Casimir bounds for spins 1 on a pentagonal antiprism

All 10 sites have spin s = 1. H = Σ J Sᵢ·Sⱼ over 20 bonds:
J = 2 on 1–6, 1–7, 2–7, 2–8, 3–8, 3–9, 4–9, 4–10, 5–6, 5–10
J = 1 on 1–2, 1–5, 2–3, 3–4, 4–5, 6–7, 6–10, 7–8, 8–9, 9–10
Bound E₀, the lowest of its 59,049 energies, by splitting H into solvable pieces.

Bounds are rounded outwards (lower ones down, upper ones up). Gaps, the slack and its shares come from the printed numbers.

If H is a sum of pieces, E₀ is at least the sum of their lowest eigenvalues. S(A) sums the spins on the sites A, so S(A)² = Σ s(s+1) + 2Σ Sᵢ·Sⱼ. Two such spins of sizes a and b, coupled to c (written a ⊗ b → c), have S(A)·S(B) = [c(c+1) − a(a+1) − b(b+1)]/2. Images are under the 20 symmetries generated by (2 5)(3 4)(6 7)(8 10), (1 2)(3 5)(6 8)(9 10) and (1 6 5 10 4 9 3 8 2 7).

Minimizing each bond, E₀ ≥ −10×1×(1 + 1) − 10×2×1×(1 + 1) = −60. That would need S₁·S(2,5,6,7) = −4×2 = −8, below its minimum −5.

A star is a site with some of its neighbours. A linear program shares the couplings among stars:
  0.5 S₁·S(2,6,7) ≥ −0.5×1×(3 + 1) = −2 [20 images]
Pairs in several pieces get their full J: 2×0.5 = 1 on 1–2; 4×0.5 = 2 on 1–6 (and pairs equivalent by symmetry). So E₀ ≥ −20×2 = −40. No weights do better: ⟨Sᵢ·Sⱼ⟩ = −1 on 1–2, 1–5, 2–3, 3–4, 4–5, 6–7, 6–10, 7–8, 8–9, 9–10; −1.5 on 1–6, 1–7, 2–7, 2–8, 3–8, 3–9, 4–9, 4–10, 5–6, 5–10 obeys all such inequalities at this energy. But it makes S(1,2,7)² = 6 + 2×(−1 − 2×1.5) = −2, below its minimum 0.

Adding triangles:
  0.5 S(1,2,7)² ≥ 0 [10 images]
Pairs in several pieces get their full J: 2×1 = 2 on 1–6 (and pairs equivalent by symmetry). Subtract the squares' s(s+1) terms, 15×2 = 30. So E₀ ≥ −30. Bicliques such as S(1,6)·S(5,7) gain nothing.

S(A)², S(B)² and S(A)·S(B) commute, so mixed pieces are solvable too, bonded or not:
  −(1/154) S(1,6)·S(2,3,4,8,9,10) + (1/462) S(1,6)² + (1/462) S(2,3,4,8,9,10)² is least at 2 ⊗ 3 → 5: −(1/154)×6 + (1/462)×6 + (1/462)×12 = 0 [10 images]
  −(4/231) S(1,6)·S(2,4,8,10) + (2/231) S(1,6)² + (1/231) S(2,4,8,10)² is least at 2 ⊗ 4 → 6: −(4/231)×8 + (2/231)×6 + (1/231)×20 = 0 [10 images]
  (17/33) S(1,6)·S(5,7) + (5/11) S(1,6)² + (7/66) S(5,7)² is least at 1 ⊗ 2 → 1: (17/33)×(−3) + (5/11)×2 + (7/66)×6 = 0 [10 images]
  −(16/231) S₁·S(8,10) + (4/231) S(8,10)² is least at 1 ⊗ 2 → 3: −(16/231)×2 + (4/231)×6 = −8/231 [10 images]
Pairs in several pieces get their full J: 2×17/33 + 4×1/231 − 2×1/154 − 2×4/231 = 1 on 1–2; 8/231 + 2×2/231 + 2×1/231 − 4×1/154 − 2×4/231 = 0 on 1–3; 10/11 + 2×17/33 + 4/231 + 2×2/231 + 6×1/231 = 2 on 1–6; 7/33 + 2/231 + 3×1/231 − 4×1/154 − 4×4/231 − 2×16/231 = 0 on 1–8; 2×2/231 + 2×1/231 − 4×1/154 = 0 on 1–9 (and pairs equivalent by symmetry). Subtract the squares' s(s+1) terms, (930/77)×2 = 1860/77. So E₀ ≥ −10×8/231 − 1860/77 = −5660/231.

Any state's mean energy bounds E₀ from above. A collinear state with 2, 3, 4, 6 down frustrates 1–5, 1–7, 2–3, 3–4, 5–10, 7–8, 8–9, 9–10 and gives −8×2 − 4×1 + 6×1 + 2×2 = −10. In a coupled state Sᵢ acts as gᵢS(A) (projection theorem), with g = 1 at first. Joining A to B adds the energy K times the product S(A)·S(B), where K = Σ J gᵢgⱼ over the bonds between them:
  S₃ with S₉, 1 ⊗ 1 → 0: product (0 − 2 − 2)/2 = −2, K = 2, energy −4.
  S₅ with S₆, 1 ⊗ 1 → 0: product (0 − 2 − 2)/2 = −2, K = 2, energy −4.
  S₄ with S₁₀, 1 ⊗ 1 → 0: product (0 − 2 − 2)/2 = −2, K = 2, energy −4.
  S₁ with S₇, 1 ⊗ 1 → 0: product (0 − 2 − 2)/2 = −2, K = 2, energy −4.
  S₂ with S₈, 1 ⊗ 1 → 0: product (0 − 2 − 2)/2 = −2, K = 2, energy −4.
So E₀ ≤ −5×4 = −20, with S = 0.

method | certified E₀ | relative gap to −22.773
20 bonds | ≥ −60.000 | 163%
+ 110 stars | ≥ −40.000 | 76%
+ 10 triangles | ≥ −30.000 | 32%
+ 10 bicliques | ≥ −30.000 | 32%
40 pieces as above | ≥ −24.503 | 7.6%
SDP, ⟨O†O⟩ ≥ 0 for O linear in the spins (5 moments, <0.1 s) | ≥ −28.542 | 25%
SDP, O quadratic (76 moments, 0.1 s) | ≥ −23.164 | 1.7%
collinear | ≤ −10.000 | 56%
coupled | ≤ −20.000 | 12%
matrix-product state (51 multiplets kept, S = 0, 0.7 s) | ≤ −22.773 | 0

Uncertified ⟨Sᵢ·Sⱼ⟩, averaged over images, in the matrix-product state (coupled state in brackets): 0.134 (0.000) on 1–2, −1.206 (−1.000) on 1–6. The last split's slack, −22.773 + 24.503 = 1.73, divides among its pieces by how far their means in that state (from unrounded correlations) exceed their minima:
piece | mean | minimum | share with images
(17/33) S(1,6)·S(5,7) + (5/11) S(1,6)² + (7/66) S(5,7)² | 0.0854 | 0 | 49%
−(16/231) S₁·S(8,10) + (4/231) S(8,10)² | 0.0334 | −8/231 | 39%
−(4/231) S(1,6)·S(2,4,8,10) + (2/231) S(1,6)² + (1/231) S(2,4,8,10)² | 0.016 | 0 | 9%
−(1/154) S(1,6)·S(2,3,4,8,9,10) + (1/462) S(1,6)² + (1/462) S(2,3,4,8,9,10)² | 0.0035 | 0 | 2%
Rounding makes the shares total 99%.